Torsional levels of 2-phenylimidazole

Let φ be the N(also bonded to C and H)–C–C–C dihedral angle of 2-phenylimidazole (SMILES c1ccc(-c2ncc[nH]2)cc1). In cm⁻¹, on 2π-periodic functions,

H = −F d²/dφ² + V, F = 0.502, V = 523 − 692 cos 2φ + 165 cos 4φ + 27 cos 6φ + 7 cos 8φ.

V was fitted to MP2/def2-TZVP energies along a relaxed scan (rms error 1 cm⁻¹), and F to the inverse reduced moment of inertia; the rounded numbers define H. Let E₀ < E₁ < … be the levels whose states are even in φ and have period π. Bound the ground level E₀ and the spacings above it, and find what they prove about the shape of 2-phenylimidazole. All claims are about this model, not about experiment.

Bounds, including derived ones, the tabulated min U and any figure marked "at least" or "at most", are rounded outwards (lower ones down, upper ones up). Percentages come from the printed numbers.

Between 0° and 90°, V peaks at 0° (30.0) and 90° (1360.0). The well at 18° has V = 0.14 and V″ = 2094.6, so its harmonic quantum is √(2·0.502·2094.6) = 45.86 and its harmonic ground level 23.07.

For any S(φ), Barta's inequality with exp S gives E₀ ≥ min U, where U = V − 0.502(S″ + S′²). A cosine series S makes U a polynomial in cos 2φ, whose minimum is checked by Sturm's theorem.

S = 13.7 cos 2φ − 3.78 cos 4φ gives U ≈ 277.18 − 456.52 cos 2φ + 323.08 cos 4φ − 180.97 cos 6φ + 64.38 cos 8φ, with the minima 10.93 at 16° and 11.14 at 49°.

S = −6.414 cos 2φ + 6.185 cos 4φ − 2.475 cos 6φ gives a U with the minima 16.02 at 13°, 16.01 at 25° and 16.15 at 68°.

S = 13.33 cos 2φ − 4.989 cos 4φ + 1.4677 cos 6φ − 0.686 cos 8φ gives a U with the minima 16.41 at 12°, 16.41 at 24° and 16.45 at 69°.

cosines in S | best min U found | distance to the upper bound 17.759557, relative to the zero-point energy 17.6 | time
1 | 1.0 | 95% | 70 ms
2 | 10.9 | 39% | 100 ms
3 | 16.0 | 10% | 100 ms
4 | 16.4 | 7.7% | 200 ms
6 | 17.38 | 2.2% | 300 ms
8 | 17.59 | 0.96% | 500 ms
12 | 17.743 | 0.094% | 1.0 s

Excited levels need another argument. Keep cos mφ for even m ≤ M. Within the omitted waves H ≥ 0.502m², and only the first 4 of them couple back, so a finite matrix bounds every level from below. That floor passes E₁ only from m ≈ √(49.77/0.502) = 10.0. The upper ends are Ritz values, and the results after this table use M = 40.

M | E₀ | E₁ | time
8 | [−150, 22] | [19, 83] | 6 ms
16 | [−43, 18] | [17, 51] | 8 ms
24 | [17.7587, 17.7600] | [49.747, 49.770] | 10 ms
32 | [17.759556, 17.759558] | [49.765376, 49.765386] | 10 ms
40 | [17.759556, 17.759557] | [49.765381, 49.765382] | 10 ms

In this table Barta's bound with 4 cosines is passed at M = 24. The lowest harmonic level, 23.07, is too high by at least 5.3.

With E₁ in [49.765381, 49.765382], the spacing E₁ − E₀ is 32.005 to 32.006. The same truncation works in the other sectors, where the bounds are subtracted before rounding. Among sin mφ with even m, the lowest level is 5.2363 to 5.2364 above E₀. Among cos mφ with odd m, the lowest level is at most 2×10⁻⁹ above E₀. Among sin mφ with odd m, the lowest level is 5.2363 to 5.2364 above E₀. E₀ is about 12.2 below the lowest peak, at 0°.

Gaps and ratios use the printed bounds unless stated. Intermediate decimals and uncertified values are each rounded from full precision.